The best shape of cluster for the ionic Hubbard model on the square lattice at n = 1

Spin-½ electrons move on an infinite two-dimensional lattice with sites A and B in each cell. Each cell's bonds, with the far end's cell offset in brackets, are A–B, B–A(1,0), B–A(0,1), B–A(1,1). Each site has four bonds.

  H = −Σ_bonds t T_ij + Σ_sites [(U/2) q_i² + ε q_i],

with T_ij = Σ_σ (c†_iσ c_jσ + h.c.) and q_i = n_i − 1. Here t = 1 and U = 4; ε = 1 on A; ε = −1 on B. There is n = 1 electron per site, and e is the ground-state energy per site.

Which of these clusters of five sites gives the highest lower bound on e? Sites are named by position, so B10 is site B of cell (1,0).
  (a) B00 A01 B01 A10 B10
  (b) A01 B01 A10 B10 A11
  (c) A00 B00 A01 B01 A10
  (d) A01 B01 B10 A11 B11
  (e) A00 B00 A01 A10 A11
  (f) B00 B01 B10 A11 B11
  (g) A00 B00 A01 B01 A11
  (h) B00 A01 B01 B10 A11

Bounds are rounded outwards (lower ones down, upper ones up). Gaps come from the printed numbers.

Averaging a ground state over the lattice's symmetries keeps its energy and gives equivalent terms equal means. So if a cluster operator h has the same total coefficient, for each type of term, as one cell of H − μ Σ q_i, then 2e = ⟨h⟩, which is at least the lowest level λ of h over all sectors of particle number and Sᶻ. Each bound has its own best μ, and a cluster's means refer to a mixture of the lowest states of h with the right density. A cell has four bonds, so with the sites numbered as listed, equal weights are:
cluster | bonds | shape | weight of a bond | of a site (A, B)
(a) | 12 14 23 45 | path | 1 | 1/2, 1/3
(b) | 12 25 34 45 | path | 1 | 1/3, 1/2
(c) | 12 23 25 34 | tree | 1 | 1/3, 1/2
(d) | 12 24 34 45 | tree | 1 | 1/2, 1/3
(e) | 12 23 24 25 | star | 1 | 1/4, 1
(f) | 14 24 34 45 | star | 1 | 1, 1/4
(g) | 12 23 25 34 45 | 4-ring, one dangling site | 4/5 | 1/3, 1/2
(h) | 12 15 23 35 45 | 4-ring, one dangling site | 4/5 | 1/2, 1/3

Upper bounds come from trial states. Uncorrelated sites, filled at random so as to minimize just the on-site terms, have energy 0. A Hartree–Fock state (local spins up to 0.31, hardly any net spin) gives e ≤ −0.8693. Separate strips holding 7/8 of the bonds, in matrix-product states of bond dimension 120, give e ≤ −0.8303. A gap is the distance from a lower bound to −0.8693, relative to the energy 0.8693 gained over the uncorrelated sites.

Each bound is at its best μ. N lists the particle numbers in one optimal mixture, with uncertified probabilities.
cluster | equal weights | optimized weights | gap | N | seconds
(a) | −1.9919 | −1.9073 | 119% | 5 (0.82), 6 (0.18) | 0.1
(b) | −1.9919 | −1.9073 | 119% | 4 (0.18), 5 (0.82) | 0.1
(c) | −1.9058 | −1.6423 | 89% | 4 (0.21), 5 (0.73), 6 (0.06) | 0.2
(d) | −1.9058 | −1.6423 | 89% | 4 (0.06), 5 (0.73), 6 (0.21) | 0.2
(e) | −1.4004 | −1.4004 | 61% | 4 (0.34), 5 (0.66) | 0.1
(f) | −1.4004 | −1.4004 | 61% | 5 (0.66), 6 (0.34) | <0.1
(g) | −1.5530 | −1.3930 | 60% | 4 (0.19), 5 (0.76), 6 (0.05) | 0.2
(h) | −1.5530 | −1.3930 | 60% | 4 (0.05), 5 (0.76), 6 (0.19) | 0.2

Clusters (g) and (h) tie for best after optimization, while with equal weights (e) and (f) tie for best. Here a cluster with more bonds always gives the better optimized bound.

The weights of (b), at μ = 0.04, round to
  h = −1.25(T_12 + T_34)/2 − 2.75(T_25 + T_45)/2 + 0.2(q_1² + q_3²)/2 + 1.8 q_5² + 2(q_2² + q_4²)/2 + 0.07(q_1 + q_3)/2 + 0.89 q_5 − 1.04(q_2 + q_4)/2.
With 0, 1, 2, … electrons the lowest levels are about 4.08, 0.83, −1.80, −3.05, −3.815, −3.815, −3.70, −3.14, −2.38, 0.07, 3.92. The proved minimum gives e ≥ −3.8147/2 ≥ −1.9074. A separate certificate, not shown, has less rounded coefficients, and its own minimum over all particle numbers gives −1.9073.

For (g), at μ = −0.31, h is the sum over rows of the coefficient times the average of the operators.
operators | equal share | mean at equal shares (uncertified) | optimized coefficient, rounded
T_ij, total −4:
  T_12 | 1/5 | 1.57 | −0.22
  T_23, T_25 | 2/5 | 0.69 | −2.06
  T_34, T_45 | 2/5 | 1.13 | −1.72
q_i² on A, total 2:
  q_1² | 1/3 | 0.34 | −0.05
  q_3², q_5² | 2/3 | 0.32 | 2.05
q_i² on B, total 2:
  q_2² | 1/2 | 0.37 | 1.33
  q_4² | 1/2 | 0.36 | 0.67
q_i on A, total 1.31:
  q_1 | 1/3 | −0.21 | 0.01
  q_3, q_5 | 2/3 | −0.15 | 1.3
q_i on B, total −0.69:
  q_2 | 1/2 | 0.16 | −0.47
  q_4 | 1/2 | 0.18 | −0.22
The levels are about 3.38, 0.43, −1.96, −2.69, −2.792, −2.786, −2.789, −2.38, −1.28, 1.47, 4.62. The proved minimum gives e ≥ −2.7918/2 = −1.3959. A separate certificate with less rounded coefficients gives −1.3930. Equal weights let ⟨T_12⟩ exceed ⟨T_23⟩ by 0.88, and the optimum brings both to about 0.93.

The gap 0.5237 of (g) splits among the terms of H by the difference of their uncertified means:
term | coefficient per site | mean in the bound | in the best trial state | part of the gap
T_ij | −2 | 0.9302 | 0.6805 | 0.499
q_i² on A | 1 | 0.2929 | 0.3244 | 0.032
q_i² on B | 1 | 0.3117 | 0.3244 | 0.013
q_i on A | 0.5 | −0.1372 | −0.1571 | −0.010
q_i on B | −0.5 | 0.1372 | 0.1571 | −0.010

Two shapes can share H, each adding its own λ. Pairing (g) with (f) gives −1.3660, with (e) −1.3757 and with (h) −1.3909, and pairing it with (a), (b), (c) or (d) gains nothing at this precision.

Result: −1.3660 ≤ e ≤ −0.8693, a gap of 57%. The lower bound comes from pairing (g) with (f), by a separate certificate that is not shown.

With U tripled, the optimized bounds become (a) −0.9148, (b) −0.9148, (c) −0.7693, (d) −0.7693, (e) −0.6704, (f) −0.6704, (g) −0.6921 and (h) −0.6921, so now (e) and (f) tie for best.